Choosing operators to bound an ionization energy: 6 electrons in 5 orbitals of ZnOF⁻ with its Zn–O bond stretched to 1.85 Å

ZnOF⁻, linear at the metal, with its Zn–O bond stretched from 1.63 to 1.85 Å. It lies along z. We keep 6 electrons in 5 atom-centred combinations of RHF/def2-SVP orbitals, and freeze the other 42. They are 1 = s(Zn), 2 = sp(O→Zn), 3 = dz²(Zn), 4 = px(O), 5 = px(Zn).

Let a_p and b_p remove an up and a down electron from orbital p, and E_pq = a_p†a_q + b_p†b_q. Then H = Σ h_pq E_pq + ½ Σ (pq|rs) (E_pq E_rs − δ_qr E_ps) is defined by these rounded integrals, with h_pq = h_qp and (pq|rs) = (qp|rs) = (rs|pq). Any others are set to zero. That can drop small repulsion integrals. With that and the rounding, this H is only a model of the active space. Energies are in millihartree.
h11 = −1882, h22 = −2836, h33 = −2966, h44 = −2448, h55 = −1444, h12 = −271, h13 = −248, h23 = −41, h45 = −20
(11|11) = 365, (11|22) = 356, (11|33) = 448, (11|44) = 314, (11|55) = 331, (22|22) = 916, (22|33) = 331, (22|44) = 725, (22|55) = 274, (33|33) = 1089, (33|44) = 278, (33|55) = 407, (44|44) = 762, (44|55) = 253, (55|55) = 359
(12|12) = 13, (13|13) = 30, (14|14) = 7, (15|15) = 66, (23|23) = 3, (24|24) = 61, (35|35) = 11, (45|45) = 6
(11|12) = 22, (11|13) = 24, (11|45) = 5, (22|12) = −7, (22|13) = 24, (22|23) = 14, (22|45) = −25, (33|12) = 21, (33|13) = 133, (33|23) = −32, (33|45) = 2, (44|12) = −12, (44|13) = 13, (44|23) = 7, (44|45) = −29, (55|12) = 12, (55|13) = 9, (55|23) = −3, (55|45) = 2
(12|13) = 3, (12|23) = 2, (12|45) = 5, (13|23) = −4, (14|15) = 11, (14|24) = 5, (14|25) = 2, (14|35) = −2, (15|24) = 14, (15|35) = −22, (24|25) = −2, (24|35) = −2

Let E₁ be the lowest energy of this finite-basis H for 6 electrons with total spin 0 (sector 1), and E₂ that for 5 electrons with total spin 1/2 (sector 2), in the same orbitals. To bound E₂ − E₁ we need both energies from both sides. ⟨H⟩ is linear in the moments γ_pq = ⟨E_pq⟩ and Γ(pq|rs) = ⟨E_pq E_rs⟩ − δ_qr γ_ps, the spin-free one- and two-electron reduced density matrices (RDMs). As H is real, we can take the state to be real, with γ_pq = γ_qp and Γ(pq|rs) = Γ(rs|pq) = Γ(qp|sr). Minimizing ⟨H⟩ over all values of the moments that meet a chosen set of necessary conditions is a semidefinite program, and gives a lower bound (the variational 2-RDM method, or bootstrap).

Our operators are the excitations E_pq, the triplet excitations M_pq = √6 b_p†a_q, the singlet pairs S_pq = b_q a_p + b_p a_q, the triplet pairs T_pq = √6 a_q a_p, the hole pairs S† and T†, and c_p = √2 a_p and c†. The square roots only clear fractions. Averaging a state over all directions of its spin leaves γ and Γ unchanged, so we always do so, for trial states too. Then γ and Γ determine the averages of our operators' products. Normal ordering gives
⟨E_pq†E_rs⟩ = δ_pr γ_qs + Γ(qp|rs)
⟨M_pq†M_rs⟩ = 3δ_pr γ_qs − Γ(qp|rs) − 2Γ(qs|rp)
⟨S_pq†S_rs⟩ = Γ(pr|qs) + Γ(ps|qr)
⟨T_pq†T_rs⟩ = Γ(pr|qs) − Γ(ps|qr)
For holes, add 2δ_pq w_rs + 2δ_rs w_pq − δ_ps w_rq − δ_rq w_ps to each Γ(pq|rs), where w = δ − γ.

The N-representability conditions that we impose are:
- Sum rules, two for the number of electrons and one for the total spin: in sector 1, Σ γ_pp = 6, Σ_r Γ(pq|rr) = 5γ_pq and Σ_r Γ(pr|rq) = −γ_pq, and in sector 2, Σ γ_pp = 5, Σ_r Γ(pq|rr) = 4γ_pq and Σ Γ(pq|qp) = −4.
- Box bounds: 0 ≤ γ_pp ≤ 2, 0 ≤ Γ(pp|qq) ≤ 4, and any other γ is within ±1 and Γ within ±2.
- ⟨A†A⟩ ≥ 0 for each single operator A above.
- The square O†O has ⟨O†O⟩ ≥ 0 for every real combination O of the operators in a chosen basis, so that their moment matrix ⟨A†B⟩ is positive semidefinite. It has a block for each type of operator, and the constant 1 counts as type E. Complete blocks give the P (S, T), Q (S†, T†) and G (E, M) conditions.

This H is small enough to diagonalize, so we do that first. To make a trial state for each sector, we take the main kets of its exact lowest state, and optimize and round their amplitudes. Each trial state, which we don't normalize, gives an upper bound. In its kets, pq creates the singlet pair a_p†b_q† + a_q†b_p†, pp creates a_p†b_p†, and a lone p creates a_p†.
ψ₁ = 100|22 33 44⟩ + 99|12 33 44⟩ + 56|11 33 44⟩ + 44|22 33 45⟩ + 27|12 33 45⟩ − 7|11 22 33⟩ + 7|11 33 45⟩ + 6|22 33 55⟩ + 4|15 24 33⟩ − 3|33 44 55⟩ − 2|11 22 44⟩ − 2|23 44 55⟩ + |12 33 55⟩ + |14 22 35⟩
Its energy is U₁ ≈ −9111.983, and its correlation energy, counted from the determinant of its most occupied natural orbitals, is 37. The orbitals hold 0.73, 1.27, 2.00, 1.83 and 0.17 electrons.

ψ₂ = 200|22 33 4⟩ + 116|12 33 4⟩ + 35|11 33 4⟩ + 23|22 33 5⟩ + 9|24 33 1⟩ + 7|12 33 5⟩ + 7|13 22 4⟩ − 6|11 23 4⟩ − 3|11 22 4⟩ + |15 33 2⟩ − |23 55 4⟩ − |33 55 4⟩
Its energy is U₂ ≈ −9068.596, and its correlation energy, counted from the determinant of its most occupied natural orbitals, is 11.3. The orbitals hold 0.41, 1.59, 2.00, 0.99 and 0.01 electrons. We also solve each sector with complete blocks beforehand, and use those bounds and the exact energies to decide when to stop.

Each sector's gap is its U minus its lower bound, a gain is a rise of that bound, and the window on E₂ − E₁ is the sum of the two gaps. We use one basis for both sectors. We start from 47 operators, and add 12 by a quick search in sector 1 that, after each solve, takes the candidate with the highest estimated gain per operator. That gives this basis:
Complete blocks: c, c†
Block E: all but E13, E14, E24, E25, E32, E34, E43, E52 and E54
Block M: M11, M12, M15, M21, M22, M33, M35, M44, M45, M53, M55
Block S: S11, S12, S22, S33, S35, S44, S45, S55
Block S†: S11†, S12†, S22†, S23†, S33†, S35†, S44†, S55†
Block T: T12, T35
Block T†: T12†, T35†, T45†
The bounds are then −9135.39 and −9094.45.

At each step we look for single operators or groups of up to three that would rule out either sector's minimizer, and shortlist them by cheap estimates that use the trial states. We try each candidate by solving both sectors again, and keep the one that narrows the window most per operator. Those that we show or work through are picked afterwards: the winner, the best for each sector alone, and a sample that favours the better ones. We give each with the lowest eigenvalue that its block would have at each sector's minimizer. It can gain only where that is negative. Choices are made before rounding, and ties or very near ties are broken arbitrarily. Gains, losses and computed bounds follow from the rounded gaps, so a very small gain or loss shows as zero. Moments, matrix entries, weights and other diagnostics are each rounded from unrounded values, so they can disagree in the last digits, or show as zero when small. Numbers are computed in floating point unless they are called proved. Proved bounds are rounded outwards, and their differences come from the printed numbers. By the minimizer we mean the optimal moments, taken near their analytic centre if they aren't unique.

The dual solution is a certificate: it writes ⟨H⟩ as the bound plus nonnegative terms, such as weighted squares. A term's slack is its value in ψ, so the slacks add up to the gap and show where the bound, or ψ, falls short. In a tight certificate, an operator's square can therefore have a large weight only if the operator nearly annihilates ψ. A certificate's split into squares isn't unique, so squares that we quote in different places can come from different splits.

Step 1. The gaps are 23.41 and 25.85. We try 26 candidates, and show 10.
Sector 1. The off-diagonal moments that lower the minimizer's energy most, relative to ψ₁, are Γ(13|33) = −0.06 (0.00 in ψ₁; coefficient 266 in ⟨H⟩, counting every term with this moment), Γ(15|35) = 0.16 (0.01 in ψ₁; coefficient −44 in ⟨H⟩), Γ(22|45) = 0.84 (0.73 in ψ₁; coefficient −50 in ⟨H⟩) and Γ(15|51) = −0.13 (−0.05 in ψ₁; coefficient 66 in ⟨H⟩).
Sector 2. Terms with most slack, taking at most one from each block: the square of E15 − 0.21 E35 + 0.17 E51 − 0.17 E53 + … with weight 74 has 9; the square of M45 + 0.89 M12 + 0.86 M22 − 0.84 M11 + … with weight 17 has 3.2.
The minimizer in sector 1 has Γ(12|32) = 0.30 (0.00 in ψ₁; coefficient 4 in ⟨H⟩), γ11 = 0.75, γ22 = 1.30, γ33 = 1.96, Γ(11|33) = 1.44, Γ(13|31) = −0.67 and Γ(22|22) = 0.73. For O = S13† − 0.8 S22†,
⟨O†O⟩ = [2 − γ11 − γ33 + Γ(11|33) + Γ(13|31)] + 0.64[4 − 4γ22 + 2Γ(22|22)] − 3.2Γ(12|32) = 0.06 + 0.17 − 0.96 = −0.73, against 0.21 in ψ₁.
add | eigenvalue in sector 1 | in sector 2 | gain in sector 1 | in sector 2
E13 | −0.28 | −0.090 | 7.11 | 3.80
E24 | −0.069 | −0.54 | 3.00 | 7.10
E52 | −0.067 | −0.10 | 1.12 | 0.46
M23 | −0.19 | −0.64 | 0.87 | 0.66
M25 | −0.58 | −0.18 | 0.95 | 0.19
M32 | −0.82 | −0.34 | 4.16 | 1.48
M51, M52 | −0.23 | −0.34 | 1.11 | 1.39
S13† | −0.55 | −0.24 | 7.08 | 4.47
T14, T25, T34 | −0.39 | −0.25 | 0.15 | 0.70
T25, T34 | −0.28 | −0.20 | 0.15 | 0.61
We keep S13†, which puts a singlet pair into s(Zn) and dz²(Zn). Since S13† puts an electron into the nearly full dz²(Zn), it nearly annihilates ψ₁, and its square averages to only 0.0003 there. The new certificate in sector 1 has S13† in the square of S13† + 0.87 S33† + 0.17 S23† + 0.11 S12† + …, with weight 72, and its cross terms with S13† supply 25 of the coefficient 42 of Γ(12|33) in ⟨H⟩.

Step 2. The gaps are 16.33 and 21.38. We try 31 candidates, and show 9.
The minimizer in sector 2 has Γ(24|53) = 0.53 (0.00 in ψ₂; coefficient −4 in ⟨H⟩), γ44 = 0.99, γ55 = 0.03, Γ(24|42) = −0.96 and Γ(35|53) = 0.00. For O = E24 − E35,
⟨O†O⟩ = [γ44 + Γ(24|42)] + [γ55 + Γ(35|53)] − 2Γ(24|53) = 0.03 + 0.03 − 1.06 = −1.00, against 0.16 in ψ₂.
add | eigenvalue 1 | eigenvalue 2 | gain 1 | gain 2
E13 | −0.20 | −0.033 | 2.74 | 0.70
E14 | −0.031 | −0.39 | 1.06 | 2.92
E24 | −0.061 | −0.53 | 1.82 | 6.04
E32 | −0.34 | −0.061 | 3.86 | 0.71
M13, M23 | −0.10 | −1.6 | 1.28 | 2.57
M43 | −0.34 | −0.00093 | 0.07 | 0.00
S15† | −0.0045 | 0 | 0.06 | 0.00
T23 | 0.052 | −0.022 | 0.00 | 1.01
T34† | −0.0022 | −0.0090 | 0.08 | 0.12
We keep E24, which moves an electron from px(O) to sp(O→Zn). To see why E15 and E24 go together, note that E15|22 33 5⟩ = −E24|12 33 4⟩. These kets have amplitudes 23 and 116 in ψ₂, so they cancel in E15 + 0.2 E24. Its square averages to 0.00034 in ψ₂, against 0.0084 for E15 alone. The new certificate in sector 2 has E24 in the square of E15 + 0.47 E24 + 0.1 E51 + 0.07 E42 + …, with weight 104, and its cross terms with E24 supply 10 of the coefficient 28 of Γ(15|24) in ⟨H⟩.

Step 3. The gaps are 14.51 and 15.34. We try 31 candidates, and show 9.
Sector 1. Slack in each block or other part of the certificate, leaving out any that rounds to zero: single operators 1.4, E 7.4, M 1.0, S 0.3, S† 2.2, T† 0.2, c† 2.0.
Sector 1. Terms with most slack: the square of E22 + 0.57 E44 − 0.38 E21 − 2.37 + … with weight 333 has 3.4; the square of c3† + 0.39 c2† + 0.24 c1† with weight 160 has 2.0.
Sector 2. Terms with most slack: the square of E15 + 0.42 E24 − 0.38 E35 + 0.19 E51 + … with weight 84 has 3.3; the square of M45 + 0.32 M21 − 0.29 M12 − 0.22 M22 + … with weight 65 has 2.5.
The minimizer in sector 1 has γ55 = 0.21 (0.17 in ψ₁). For A = T35† and B = T15†,
⟨A†A⟩ = 6 − 3γ33 − 3γ55 + Γ(33|55) − Γ(35|53) = 0
⟨A†B⟩ = −3γ13 + Γ(13|55) − Γ(15|53) = 0.14, ⟨B†B⟩ = 6 − 3γ11 − 3γ55 + Γ(11|55) − Γ(15|51) = 3.39
So O = A − 0.04B has ⟨O†O⟩ = −0.0058, against 0.0061 in ψ₁.
add | eigenvalue 1 | eigenvalue 2 | gain 1 | gain 2
E14 | −0.0038 | −0.25 | 0.06 | 4.90
E32 | −0.34 | −0.050 | 3.72 | 0.57
E52 | −0.052 | −0.062 | 1.23 | 0.87
M25, M42, M43 | −0.82 | −0.10 | 1.22 | 0.47
M42, M43 | −0.65 | 0 | 0.09 | 0.00
S14†, S15†, S24† | −0.087 | −0.16 | 2.87 | 5.77
S14†, S24† | −0.058 | −0.13 | 2.50 | 4.59
S45† | −0.30 | −0.042 | 0.32 | 0.24
T15† | −0.0061 | −0.0092 | 0.34 | 0.16
We keep E14, which moves an electron from px(O) to s(Zn). The operator E14 + 2 E24 puts an electron into the bonding combination of s(Zn) and sp(O→Zn), φ1 + 2φ2 (where φ_p is orbital p), which already holds 1.98 electrons. So its square averages to only 0.046 in ψ₂, against 0.83 for E14 alone. The new certificate in sector 2 has E14 in the square of E15 + 0.94 E24 + 0.27 E14 − 0.04 E35 + …, with weight 93, and its cross terms with E14 supply −2.0 of the coefficient −4 of Γ(14|53) in ⟨H⟩.

Step 4. The gaps are 14.45 and 10.44. We try 29 candidates, and show 10.
Sector 2. Terms with most slack: the square of E44 + 0.97 E22 + 0.28 E11 − 2.63 + … with weight 319 has 2.5; the square of M45 + 0.73 M21 + 0.46 M11 − 0.17 M12 + … with weight 60 has 1.1; the square of c3† + 0.53 c2† + 0.32 c1† with weight 120 has 0.6.
The minimizer in sector 2 has Γ(12|21) = 0.395 (0.368 in ψ₂; coefficient 13 in ⟨H⟩), Γ(11|22) = 0.395, Γ(12|23) = −0.12, Γ(13|22) = 0.14, Γ(22|33) = 3.13 and Γ(23|32) = −1.56. For O = T12 + 0.05 T23,
⟨O†O⟩ = [Γ(11|22) − Γ(12|21)] + 0.0025[Γ(22|33) − Γ(23|32)] + 0.1[Γ(12|23) − Γ(13|22)] = 0.0000 + 0.0117 − 0.0260 = −0.0143, against 0.0056 in ψ₂.
add | eigenvalue 1 | eigenvalue 2 | gain 1 | gain 2
E13 | −0.20 | −0.016 | 2.59 | 0.75
E32 | −0.33 | −0.027 | 3.69 | 0.22
E54 | −0.15 | −0.029 | 0.43 | 1.64
M23 | −0.042 | −0.016 | 0.90 | 0.57
M25, M42, M43 | −0.81 | −0.061 | 1.25 | 1.01
M42, M43 | −0.64 | 0 | 0.09 | 0.00
S13 | −0.035 | −0.086 | 0.53 | 2.02
T23 | 0.040 | −0.014 | 0.00 | 0.50
T34 | 0.041 | −0.018 | 0.00 | 0.28
T15† | −0.0060 | −0.012 | 0.33 | 0.27
We keep E32, which moves an electron from sp(O→Zn) to dz²(Zn). Since E32 puts an electron into the nearly full dz²(Zn), it nearly annihilates ψ₁, and its square averages to only 0.0007 there. The new certificate in sector 1 has E32 in the square of E22 + 0.44 E44 + 0.12 E32 − 2 + …, with weight 174, and its cross terms with E32 supply −80 of the coefficient −82 of γ23 in ⟨H⟩.

Step 5. The gaps are 10.76 and 10.22. We try 26 candidates, and show 8.
Sector 2. Slack by part: single operators 0.2, E 6.2, M 1.7, S 0.8, S† 0.8, c† 0.5.
The minimizer in sector 1 has γ45 = 0.558 (0.51 in ψ₁; coefficient −40 in ⟨H⟩), γ44 = 1.793 (1.83 in ψ₁), Γ(25|52) = −0.137 (−0.116 in ψ₁; coefficient 0 in ⟨H⟩), γ55 = 0.208, Γ(14|41) = −0.64, Γ(14|42) = −0.805, Γ(14|52) = −0.220, Γ(24|42) = −1.155 and Γ(24|52) = −0.334. For O = E25 − 0.7 E24 − 0.3 E14,
⟨O†O⟩ = [γ55 + Γ(25|52)] + 0.49[γ44 + Γ(24|42)] + 0.09[γ44 + Γ(14|41)] − 1.4[γ45 + Γ(24|52)] − 0.6Γ(14|52) + 0.42Γ(14|42) = 0.071 + 0.313 + 0.104 − 0.314 + 0.132 − 0.338 = −0.032, against 0.0059 in ψ₁.
add | eigenvalue 1 | eigenvalue 2 | gain 1 | gain 2
E25 | −0.034 | −0.025 | 2.29 | 1.29
E43 | −0.15 | −0.010 | 0.18 | 0.00
E52 | −0.054 | −0.072 | 1.14 | 1.11
M31 | −0.13 | −0.035 | 1.24 | 1.15
M51 | −0.0081 | −0.057 | 0.06 | 0.74
S13 | −0.036 | −0.086 | 0.65 | 2.03
T45 | 0.0027 | −0.023 | 0.00 | 0.08
T34† | −0.00081 | 0.0009 | 0.03 | 0.00
We keep E25, which moves an electron from px(Zn) to sp(O→Zn). The new certificate in sector 1 has E25 in the square of E25 − 0.68 E24 + 0.38 E41 − 0.011 E42 + …, with weight 73, and its cross terms with E25 supply −1.7 of the coefficient −4 of Γ(24|25) in ⟨H⟩.

Step 6. The gaps are 8.47 and 8.93. We try 24 candidates, and show 7.
Sector 1. Terms with most slack: the square of E22 + 0.54 E44 − 0.38 E21 − 2.24 + … with weight 405 has 1.7; the square of S24† with weight 51 has 1.1; the square of c3† + 0.28 c2† + 0.2 c1† with weight 166 has 0.9.
The minimizer in sector 1 has Γ(22|55) = 0.339 (0.27 in ψ₁), Γ(12|55) = 0.199 (0.13 in ψ₁; coefficient 24 in ⟨H⟩), γ55 = 0.201, Γ(11|55) = 0.07, Γ(15|51) = −0.07, Γ(15|52) = −0.08 and Γ(25|52) = −0.13. For O = M25 + 0.5 M15,
⟨O†O⟩ = [3γ55 − 2Γ(22|55) − Γ(25|52)] + 0.25[3γ55 − 2Γ(11|55) − Γ(15|51)] − [2Γ(12|55) + Γ(15|52)] = 0.055 + 0.133 − 0.318 = −0.130, against 0.010 in ψ₁.
add | eigenvalue 1 | eigenvalue 2 | gain 1 | gain 2
E54 | −0.013 | −0.031 | 0.31 | 2.05
M25 | −0.094 | −0.034 | 1.98 | 1.22
M32 | −0.040 | −0.025 | 0.97 | 0.59
S13 | −0.023 | −0.078 | 0.32 | 1.89
S15, S25 | −0.052 | −0.012 | 1.53 | 0.26
S23 | −0.0034 | −0.0094 | 0.02 | 0.44
T34 | 0.015 | −0.013 | 0.00 | 0.25
We keep M25, which moves an electron from px(Zn) to sp(O→Zn) and flips its spin. Note that M25|12 33 45⟩ = −M15|22 33 45⟩ and M25|15 24 33⟩ = M15|22 33 45⟩. In ψ₁, |12 33 45⟩, |15 24 33⟩ and |22 33 45⟩ have amplitudes 27, 4 and 44, so they cancel in M25 + 0.52 M15. Its square averages to 0.011 in ψ₁, against 0.090 for M25 alone. The new certificate in sector 1 has M25 in the square of M25 + 0.39 M15 − 0.03 M35 + …, with weight 36.

Step 7. The gaps are 6.49 and 7.71. We try 25 candidates, and show 10.
Sector 1. Off the diagonal, the energy is lowered most by Γ(15|35) = 0.07 (0.01 in ψ₁; coefficient −44 in ⟨H⟩), γ23 = 0.029 (0.002 in ψ₁; coefficient −82 in ⟨H⟩) and Γ(23|33) = 0.030 (0.002 in ψ₁; coefficient −64 in ⟨H⟩).
The minimizer in sector 2 has Γ(15|35) = 0.08 (0.00 in ψ₂; coefficient −44 in ⟨H⟩). For A = E35, B = E51 and C = E52,
⟨A†A⟩ = γ55 + Γ(35|53) = 0.02
⟨A†B⟩ = Γ(15|35) = 0.077, ⟨B†B⟩ = γ11 + Γ(15|51) = 0.42
⟨A†C⟩ = Γ(25|35) = −0.01, ⟨B†C⟩ = γ12 + Γ(15|52) = 0.78, ⟨C†C⟩ = γ22 + Γ(25|52) = 1.56
So O = A − 0.9B + 0.4C has ⟨O†O⟩ = −0.10, against 0.021 in ψ₂.
add | eigenvalue 1 | eigenvalue 2 | gain 1 | gain 2
E52 | −0.042 | −0.060 | 1.03 | 1.37
M23 | −0.0030 | −0.010 | 0.04 | 0.22
M31 | −0.075 | −0.034 | 1.25 | 0.77
M51 | −0.014 | −0.033 | 0.17 | 0.33
M51, M52 | −0.13 | −0.20 | 0.84 | 1.24
S45† | −0.25 | −0.064 | 0.15 | 1.44
T14, T15, T24 | −0.012 | −0.00074 | 0.07 | 0.00
T13† | −0.032 | −0.017 | 0.14 | 0.28
T15†, T25† | −0.021 | −0.027 | 1.34 | 1.06
T25† | −0.0024 | −0.00064 | 0.11 | 0.00
We keep E52, which moves an electron from sp(O→Zn) to px(Zn). The operator E52 − 2 E51 takes an electron from the antibonding combination of sp(O→Zn) and s(Zn), φ2 − 2φ1, which holds only 0.019 electrons. So its square averages to only 0.095 in ψ₂, against 1.6 for E52 alone. The new certificate in sector 2 has E52 in the square of E35 − 0.64 E41 − 0.56 E25 − 0.53 E51 + 0.24 E52 + 0.09 E14 + …, with weight 31, and its cross terms with E52 supply 1.4 of the coefficient 4 of Γ(14|25) in ⟨H⟩.

Step 8. The gaps are 5.46 and 6.34. We try 27 candidates, and show 7.
Sector 1. Slack by part: single operators 0.1, E 3.0, M 0.8, S 0.2, S† 0.5, c† 0.9.
Sector 1. Terms with most slack: the square of E22 + 0.69 E44 − 0.47 E21 − 2.27 + … with weight 379 has 1.1; the square of c3† + 0.28 c2† + 0.2 c1† with weight 162 has 0.9.
The minimizer in sector 2 has Γ(12|31) = 0.074 (0.052 in ψ₂; coefficient 6 in ⟨H⟩) and Γ(11|22) = 0.389 (0.380 in ψ₂). For A = M21, B = M31 and C = M11,
⟨A†A⟩ = 3γ11 − 2Γ(11|22) − Γ(12|21) = 0.097
⟨A†B⟩ = −2Γ(11|23) − Γ(12|31) = −0.005, ⟨B†B⟩ = 3γ11 − 2Γ(11|33) − Γ(13|31) = 0.013
⟨A†C⟩ = −3Γ(11|12) = −0.326, ⟨B†C⟩ = −3Γ(11|13) = −0.071, ⟨C†C⟩ = 3γ11 − 3Γ(11|11) = 1.17
So O = A + B + 0.3C has ⟨O†O⟩ = −0.033, against 0.010 in ψ₂.
add | eigenvalue 1 | eigenvalue 2 | gain 1 | gain 2
E54 | −0.014 | −0.019 | 0.37 | 1.04
M24 | −0.038 | −0.011 | 0.24 | 0.04
M31 | −0.063 | −0.028 | 1.09 | 0.60
M32 | −0.063 | −0.036 | 0.70 | 0.58
M43 | −0.24 | −0.00024 | 0.04 | 0.00
M51 | −0.0078 | −0.0038 | 0.16 | 0.12
S45† | −0.17 | −0.054 | 0.12 | 1.24
We keep M31, which moves an electron from s(Zn) to dz²(Zn) and flips its spin.

Step 9. The gaps are 4.37 and 5.74. We try 28 candidates, and show 5.
The minimizer in sector 2 has Γ(33|45) = 0.23 (0.18 in ψ₂; coefficient 4 in ⟨H⟩) and Γ(33|33) = 1.981 (1.995 in ψ₂). For A = E44, B = E33 and C = E54,
⟨A†A⟩ = γ44 + Γ(44|44) = 0.9942
⟨A†B⟩ = Γ(33|44) = 1.9791, ⟨B†B⟩ = γ33 + Γ(33|33) = 3.971
⟨A†C⟩ = Γ(44|45) = 0.001, ⟨B†C⟩ = Γ(33|45) = 0.233, ⟨C†C⟩ = γ44 + Γ(45|54) = 0.99
So O = A − 0.5B + 0.1C has ⟨O†O⟩ = −0.0054, against 0.0018 in ψ₂.
add | eigenvalue 1 | eigenvalue 2 | gain 1 | gain 2
E54 | −0.015 | −0.020 | 0.36 | 0.96
M52 | −0.0048 | −0.0019 | 0.11 | 0.06
S34 | 0 | −0.0010 | 0.00 | 0.00
S45† | −0.11 | −0.048 | 0.06 | 1.18
T15†, T25† | −0.0040 | −0.0069 | 0.27 | 0.20
We keep E54, which moves an electron from px(O) to px(Zn).

Step 10. The gaps are 4.01 and 4.78. We try 28 candidates, and show 9.
The minimizer in sector 2 has γ44 = 1.000 (0.991 in ψ₂) and γ45 = 0.106 (0.090 in ψ₂; coefficient −40 in ⟨H⟩). For A = S44† and B = S45†,
⟨A†A⟩ = 4 − 4γ44 + 2Γ(44|44) = 0.027
⟨A†B⟩ = −2γ45 + 2Γ(44|45) = −0.206, ⟨B†B⟩ = 2 − γ44 − γ55 + Γ(44|55) + Γ(45|54) = 0.99
So O = A + 0.2B has ⟨O†O⟩ = −0.016, against 0.0046 in ψ₂.
add | eigenvalue 1 | eigenvalue 2 | gain 1 | gain 2
E34 | −0.012 | −0.045 | 0.12 | 0.31
M13 | −0.0040 | −0.012 | 0.11 | 0.29
M24 | −0.014 | −0.0023 | 0.03 | 0.01
M41 | −0.020 | −0.0012 | 0.35 | 0.05
M51 | −0.0067 | −0.0035 | 0.13 | 0.11
M54 | −0.014 | −0.014 | 0.27 | 0.21
S14†, S34† | −0.0011 | −0.013 | 0.01 | 0.22
S45† | −0.11 | −0.032 | 0.20 | 0.96
T13 | 0.022 | −0.010 | 0.00 | 0.32
We keep S45†, which puts a singlet pair into px(O) and px(Zn). Note that S44†|22 33 5⟩ = −2 S45†|22 33 4⟩. These kets have amplitudes 23 and 200 in ψ₂, so they cancel in S44† + 0.23 S45†. Its square averages to 0.0067 in ψ₂, against 0.037 for S44† alone. The new certificate in sector 2 has S45† in the square of S44† + 0.25 S22† + 0.2 S45† + 0.08 S12† + …, with weight 57, and its cross terms with S45† supply 1.8 of the coefficient 4 of Γ(14|25) in ⟨H⟩.

Step 11. The gaps are 3.81 and 3.82. We try 27 candidates, and show 6.
Sector 1. Slack by part: single operators 0.03, E 2.31, M 0.67, S 0.13, S† 0.59, T† 0.08.
Sector 1. Terms with most slack: the square of E22 + 0.79 E44 − 0.51 E21 − 2.3 + … with weight 294 has 0.9; the square of M25 + 0.41 M15 + 0.08 M35 + 0.03 M53 with weight 41 has 0.43.
Sector 2. Terms with most slack: the square of E22 + 0.79 E44 − 0.39 E21 − 2.32 + … with weight 408 has 0.9; the square of M22 + 0.84 M33 + 0.61 M11 + 0.35 M31 + … with weight 33 has 0.42.
Sector 2. Off the diagonal, the energy is lowered most by γ13 = 0.067 (0.061 in ψ₂; coefficient −496 in ⟨H⟩), Γ(24|42) = −0.849 (−0.829 in ψ₂; coefficient 61 in ⟨H⟩) and Γ(22|45) = 0.180 (0.159 in ψ₂; coefficient −50 in ⟨H⟩).
The minimizer in sector 1 has Γ(14|43) = −0.023 (−0.002 in ψ₁; coefficient 0 in ⟨H⟩) and Γ(13|31) = −0.724 (−0.730 in ψ₁; coefficient 30 in ⟨H⟩). For A = M31, B = M44 and C = M23,
⟨A†A⟩ = 3γ11 − 2Γ(11|33) − Γ(13|31) = 0.00571
⟨A†B⟩ = −Γ(13|44) − 2Γ(14|43) = 0.0421, ⟨B†B⟩ = 3γ44 − 3Γ(44|44) = 0.53
⟨A†C⟩ = −3Γ(13|23) = −0.083, ⟨B†C⟩ = −Γ(23|44) − 2Γ(24|43) = −0.01, ⟨C†C⟩ = 3γ33 − 2Γ(22|33) − Γ(23|32) = 2.17
So O = A − 0.08B + 0.04C has ⟨O†O⟩ = −0.00074, against 0.0040 in ψ₁.
add | eigenvalue 1 | eigenvalue 2 | gain 1 | gain 2
E13 | −0.0063 | −0.0052 | 0.17 | 0.59
E34 | −0.010 | −0.040 | 0.16 | 0.19
M14, M24 | −0.039 | −0.0086 | 0.68 | 0.20
M23 | −0.0039 | −0.0056 | 0.09 | 0.12
M41 | −0.022 | −0.000019 | 0.40 | 0.00
T23 | 0.022 | −0.0013 | 0.00 | 0.01
We keep E13, which moves an electron from dz²(Zn) to s(Zn). The operator E13 + 2 E23 puts an electron into the bonding combination of s(Zn) and sp(O→Zn), φ1 + 2φ2, which already holds 1.98 electrons. So its square averages to only 0.083 in ψ₂, against 1.6 for E13 alone. The new certificate in sector 2 has E13 in the square of E22 + 0.93 E11 − 0.2 E23 − 0.14 E13 − 2.81 + …, with weight 180.

Step 12. The gaps are 3.64 and 3.23. We try 24 candidates, and show 8.
The minimizer in sector 2 has Γ(12|21) = 0.379 (0.368 in ψ₂; coefficient 13 in ⟨H⟩) and Γ(15|24) = −0.0032 (0.0001 in ψ₂; coefficient 28 in ⟨H⟩). For A = T12, B = T45 and C = T23,
⟨A†A⟩ = Γ(11|22) − Γ(12|21) = 0.0079
⟨A†B⟩ = Γ(14|25) − Γ(15|24) = 0.0045, ⟨B†B⟩ = Γ(44|55) − Γ(45|54) = 0.003
⟨A†C⟩ = Γ(12|23) − Γ(13|22) = −0.187, ⟨B†C⟩ = Γ(24|35) − Γ(25|34) = 0.04, ⟨C†C⟩ = Γ(22|33) − Γ(23|32) = 4.73
So O = A − 0.8B + 0.05C has ⟨O†O⟩ = −0.0075, against 0.0057 in ψ₂.
add | eigenvalue 1 | eigenvalue 2 | gain 1 | gain 2
E34 | −0.0049 | −0.0057 | 0.09 | 0.03
M14 | −0.011 | −0.0035 | 0.35 | 0.14
M14, M24 | −0.029 | −0.0075 | 0.64 | 0.21
M32 | −0.0049 | −0.0082 | 0.07 | 0.24
M41 | −0.025 | −0.000010 | 0.43 | 0.00
M52 | −0.0063 | −0.0038 | 0.14 | 0.16
T23, T45 | 0.0043 | −0.0043 | 0.00 | 0.05
T13† | −0.0036 | −0.00085 | 0.04 | 0.01
We keep M14, which moves an electron from px(O) to s(Zn) and flips its spin. Note that M15|22 33 45⟩ = M14|22 33 44⟩. These kets have amplitudes 44 and 100 in ψ₁, so they cancel in M15 − 0.44 M14. Its square averages to 0.085 in ψ₁, against 0.41 for M15 alone. The new certificate in sector 1 has M14 in the square of M25 + 0.71 M15 − 0.12 M14 + 0.06 M35 + …, with weight 30, and its cross terms with M14 supply −15 of the coefficient −40 of γ45 in ⟨H⟩.

Step 13. The gaps are 3.29 and 3.09. We try 25 candidates, and show 10.
The minimizer in sector 2 has Γ(33|45) = 0.195 (0.180 in ψ₂; coefficient 4 in ⟨H⟩) and Γ(34|53) = −0.096 (−0.090 in ψ₂; coefficient 0 in ⟨H⟩). For A = T35 and B = T34,
⟨A†A⟩ = Γ(33|55) − Γ(35|53) = 0.02795
⟨A†B⟩ = Γ(33|45) − Γ(34|53) = 0.2909, ⟨B†B⟩ = Γ(33|44) − Γ(34|43) = 2.966
So O = A − 0.1B has ⟨O†O⟩ = −0.00057, against 0.0033 in ψ₂.
add | eigenvalue 1 | eigenvalue 2 | gain 1 | gain 2
M24 | −0.022 | −0.0045 | 0.29 | 0.07
M24, M51 | −0.032 | −0.0093 | 0.55 | 0.28
M24, M52 | −0.029 | −0.0076 | 0.48 | 0.24
M32 | −0.0042 | −0.0081 | 0.06 | 0.29
M41 | −0.024 | −0.00012 | 0.38 | 0.00
M52 | −0.0083 | −0.0040 | 0.17 | 0.16
S15, S25 | −0.0058 | 0 | 0.07 | 0.00
S23 | −0.0050 | −0.0056 | 0.14 | 0.08
T34 | 0.018 | −0.00058 | 0.00 | 0.00
T13† | −0.0026 | −0.00050 | 0.01 | 0.00
We keep M24 and M51.

Step 14. The gaps are 2.743 and 2.807. We try 26 candidates, and show 8.
The minimizer in sector 2 has γ22 = 1.581 (1.588 in ψ₂) and Γ(23|32) = −1.576 (−1.584 in ψ₂; coefficient 3 in ⟨H⟩). For A = M32, B = M31 and C = M12,
⟨A†A⟩ = 3γ22 − 2Γ(22|33) − Γ(23|32) = 0.001
⟨A†B⟩ = 3γ12 − 2Γ(12|33) − Γ(13|32) = −0.0036, ⟨B†B⟩ = 3γ11 − 2Γ(11|33) − Γ(13|31) = 0.010
⟨A†C⟩ = −Γ(12|23) − 2Γ(13|22) = −0.11, ⟨B†C⟩ = −3Γ(12|13) = −0.11, ⟨C†C⟩ = 3γ22 − 2Γ(11|22) − Γ(12|21) = 3.59
So O = A + 0.6B + 0.05C has ⟨O†O⟩ = −0.0083, against 0.0015 in ψ₂.
add | eigenvalue 1 | eigenvalue 2 | gain 1 | gain 2
E34 | −0.0071 | −0.0038 | 0.141 | 0.001
M32 | −0.0063 | −0.0078 | 0.115 | 0.309
M41 | −0.012 | −0.0016 | 0.138 | 0.037
M43 | −0.00049 | −0.0012 | 0.007 | 0.020
M52 | −0.0056 | −0.0020 | 0.053 | 0.030
S14†, S24† | −0.0030 | −0.0016 | 0.043 | 0.007
T14, T25, T34 | 0.0016 | −0.0026 | 0.000 | 0.029
T23† | −0.011 | 0.0019 | 0.212 | 0.000
We keep M32, which moves an electron from sp(O→Zn) to dz²(Zn) and flips its spin. Note that M32|13 22 4⟩ = −M12|22 33 4⟩. These kets have amplitudes 7 and 200 in ψ₂, so they cancel in M32 + 0.035 M12. Its square averages to 0.0010 in ψ₂, against 0.0052 for M32 alone. The new certificate in sector 2 has M32 in the square of M32 + 0.44 M31 − 0.23 M33 + 0.05 M12 + …, with weight 49, and its cross terms with M32 supply −69 of the coefficient −82 of γ23 in ⟨H⟩.

Step 15. The gaps are 2.628 and 2.498. We try 25 candidates, and show 7.
Sector 1. Terms with most slack: the square of E22 + 0.7 E44 − 0.48 E21 − 2.26 + … with weight 368 has 0.8; the square of S33† + 0.2 S13† − 0.2 S23† + 0.07 S44† + … with weight 163 has 0.30.
The minimizer in sector 2 has Γ(11|22) = 0.386 (0.380 in ψ₂) and Γ(12|21) = 0.378 (0.368 in ψ₂; coefficient 13 in ⟨H⟩). For A = M21, B = M45, C = M22 and D = M13,
⟨A†A⟩ = 3γ11 − 2Γ(11|22) − Γ(12|21) = 0.1127
⟨A†B⟩ = −Γ(12|45) − 2Γ(15|42) = −0.0171, ⟨B†B⟩ = 3γ55 − 2Γ(44|55) − Γ(45|54) = 0.032
⟨A†C⟩ = 3γ12 − 3Γ(12|22) = 0.3447, ⟨B†C⟩ = −Γ(22|45) − 2Γ(24|52) = −0.004, ⟨C†C⟩ = 3γ22 − 3Γ(22|22) = 1.147
⟨A†D⟩ = −3Γ(12|13) = −0.112, ⟨B†D⟩ = −Γ(13|54) − 2Γ(14|53) = −0.05, ⟨C†D⟩ = −2Γ(12|23) − Γ(13|22) = 0.06, ⟨D†D⟩ = 3γ33 − 2Γ(11|33) − Γ(13|31) = 4.73
So O = A + 0.5B − 0.3C + 0.03D has ⟨O†O⟩ = −0.0038, against 0.0017 in ψ₂.
add | eigenvalue 1 | eigenvalue 2 | gain 1 | gain 2
M13 | −0.0044 | −0.0076 | 0.112 | 0.135
M23 | −0.0053 | −0.0078 | 0.149 | 0.215
M41 | −0.010 | −0.0036 | 0.138 | 0.044
S13 | −0.0071 | −0.0085 | 0.207 | 0.056
S23 | −0.0046 | −0.0047 | 0.141 | 0.030
S14†, S24† | −0.0029 | 0 | 0.044 | 0.000
T23† | −0.010 | 0.0006 | 0.198 | 0.000
We keep M23, which moves an electron from dz²(Zn) to sp(O→Zn) and flips its spin. The new certificate in sector 2 has M23 in the square of M32 − 0.85 M21 + 0.63 M31 + 0.08 M23 + …, with weight 35, and its cross terms with M23 supply 9.2 of the coefficient 48 of Γ(13|22) in ⟨H⟩.

Step 16. The gaps are 2.479 and 2.283. We try 24 candidates, and show 8.
Sector 2. Slack by part: single operators 0.02, E 1.20, M 0.60, S 0.02, S† 0.40, T† 0.04.
Sector 2. Terms with most slack: the square of E15 + 0.7 E24 − 0.25 E35 + 0.25 E51 + … with weight 97 has 0.41; the square of M11 + 0.88 M21 + 0.48 M22 + 0.32 M32 + … with weight 31 has 0.29; the square of S44† + 0.24 S22† + 0.2 S45† + 0.06 S12† + … with weight 64 has 0.28.
The minimizer in sector 2 has Γ(55|55) = 0.004 (0.000 in ψ₂) and γ45 = 0.096 (0.090 in ψ₂; coefficient −40 in ⟨H⟩). For A = M55 and B = M54,
⟨A†A⟩ = 3γ55 − 3Γ(55|55) = 0.0231
⟨A†B⟩ = 3γ45 − 3Γ(45|55) = 0.287, ⟨B†B⟩ = 3γ44 − 2Γ(44|55) − Γ(45|54) = 2.97
So O = A − 0.1B has ⟨O†O⟩ = −0.0046, against 0.0032 in ψ₂.
add | eigenvalue 1 | eigenvalue 2 | gain 1 | gain 2
M54 | −0.0020 | −0.0083 | 0.047 | 0.133
S13 | −0.0062 | −0.0058 | 0.157 | 0.046
S14†, S15†, S25† | −0.0039 | 0 | 0.102 | 0.000
T14, T25, T34 | 0.0020 | −0.0029 | 0.000 | 0.026
T34 | 0.017 | −0.0019 | 0.000 | 0.009
T13† | −0.0028 | −0.00017 | 0.040 | 0.002
T23† | −0.010 | −0.00020 | 0.178 | 0.002
T34† | −0.0021 | 0 | 0.071 | 0.000
We keep S13, which takes a singlet pair from s(Zn) and dz²(Zn).

Step 17. The gaps are 2.322 and 2.237. We try 24 candidates, and show 8.
The minimizer in sector 2 has Γ(55|55) = 0.004 (0.000 in ψ₂). For A = M55 and B = M54,
⟨A†A⟩ = 3γ55 − 3Γ(55|55) = 0.0209
⟨A†B⟩ = 3γ45 − 3Γ(45|55) = 0.286, ⟨B†B⟩ = 3γ44 − 2Γ(44|55) − Γ(45|54) = 2.97
So O = A − 0.1B has ⟨O†O⟩ = −0.0066, against 0.0032 in ψ₂.
add | eigenvalue 1 | eigenvalue 2 | gain 1 | gain 2
E34 | −0.0033 | −0.012 | 0.142 | 0.021
E43 | −0.0010 | −0.0010 | 0.018 | 0.019
M34 | −0.0067 | −0.0010 | 0.086 | 0.004
M41, M42 | −0.018 | −0.023 | 0.321 | 0.019
M54 | −0.0015 | −0.010 | 0.035 | 0.180
S14†, S15†, S24† | −0.0052 | 0 | 0.135 | 0.000
S14†, S24†, S25† | −0.0039 | 0 | 0.167 | 0.000
S34† | −0.00085 | −0.00045 | 0.022 | 0.004
We keep M54, which moves an electron from px(O) to px(Zn) and flips its spin.

Step 18. The gaps are 2.287 and 2.057. We try 23 candidates, and show 11.
The minimizer in sector 1 has γ55 = 0.179 (0.168 in ψ₁) and Γ(13|22) = −0.014 (−0.004 in ψ₁; coefficient 48 in ⟨H⟩). For A = T23†, B = T12† and C = T45†,
⟨A†A⟩ = 6 − 3γ22 − 3γ33 + Γ(22|33) − Γ(23|32) = 0.000
⟨A†B⟩ = 3γ13 + Γ(12|23) − Γ(13|22) = 0.007, ⟨B†B⟩ = 6 − 3γ11 − 3γ22 + Γ(11|22) − Γ(12|21) = 0.009
⟨A†C⟩ = Γ(24|35) − Γ(25|34) = −0.005, ⟨B†C⟩ = Γ(14|25) − Γ(15|24) = 0.009, ⟨C†C⟩ = 6 − 3γ44 − 3γ55 + Γ(44|55) − Γ(45|54) = 0.009
So O = A − 0.7B + 0.7C has ⟨O†O⟩ = −0.017, against 0.0008 in ψ₁.
add | eigenvalue 1 | eigenvalue 2 | gain 1 | gain 2
E34 | −0.0033 | −0.016 | 0.134 | 0.024
M13 | −0.0019 | −0.0023 | 0.044 | 0.096
M34 | −0.0067 | −0.00010 | 0.093 | 0.001
M41 | −0.0084 | −0.000070 | 0.124 | 0.002
M41, M42 | −0.017 | −0.033 | 0.323 | 0.024
M52 | −0.0052 | −0.0028 | 0.031 | 0.020
S15 | 0 | −0.000087 | 0.000 | 0.000
S14†, S15†, S24† | −0.0040 | 0 | 0.113 | 0.000
S24†, S25†, S34† | −0.0033 | −0.0021 | 0.089 | 0.004
T23† | −0.0086 | 0.0006 | 0.129 | 0.000
T34† | −0.0020 | 0.0006 | 0.057 | 0.000
We keep M41 and M42.

With 20 operators added, the gaps are 1.964 and 2.033. We stop here, because little is left to gain in this way. Complete blocks would leave 1.452 and 1.722.

The sum-of-squares certificate for the conditions that we chose, rounded to rational numbers and verified in exact arithmetic, proves E₁ ≥ −9113.948. These are some of its main squares:
weight | operator | slack
382 | E22 + 0.7 E44 − 0.48 E21 − 2.29 + … | 0.67
109 | E15 + 0.5 E24 + 0.18 E41 + 0.16 E51 + … | 0.11
88 | E25 − 0.56 E24 − 0.56 E42 + 0.44 E41 + … | 0.16
21 | M31 + 0.87 M22 + 0.76 M32 + 0.46 M11 + … | 0.11

The sum-of-squares certificate for the conditions that we chose, rounded to rational numbers and verified in exact arithmetic, proves E₂ ≥ −9070.629. These are some of its main squares:
weight | operator | slack
291 | E22 + 0.85 E44 − 0.53 E21 − 2.23 + … | 0.29
102 | M21 + 0.47 M11 + 0.36 M45 + 0.14 M55 + … | 0.17
75 | E11 + 0.84 E21 + 0.6 E31 − 0.58 + … | 0.09
24 | M11 + 0.7 M55 + 0.38 M33 + 0.37 M22 + … | 0.21

With the trial states, we have proved −9113.948 ≤ E₁ ≤ −9111.982 and −9070.629 ≤ E₂ ≤ −9068.595, and so 41.353 ≤ E₂ − E₁ ≤ 45.353. In particular, sector 1 is the lower. This holds for this rounded H, and is not a bound for the real molecule. Our earlier diagonalization gave E₂ − E₁ ≈ 43.657.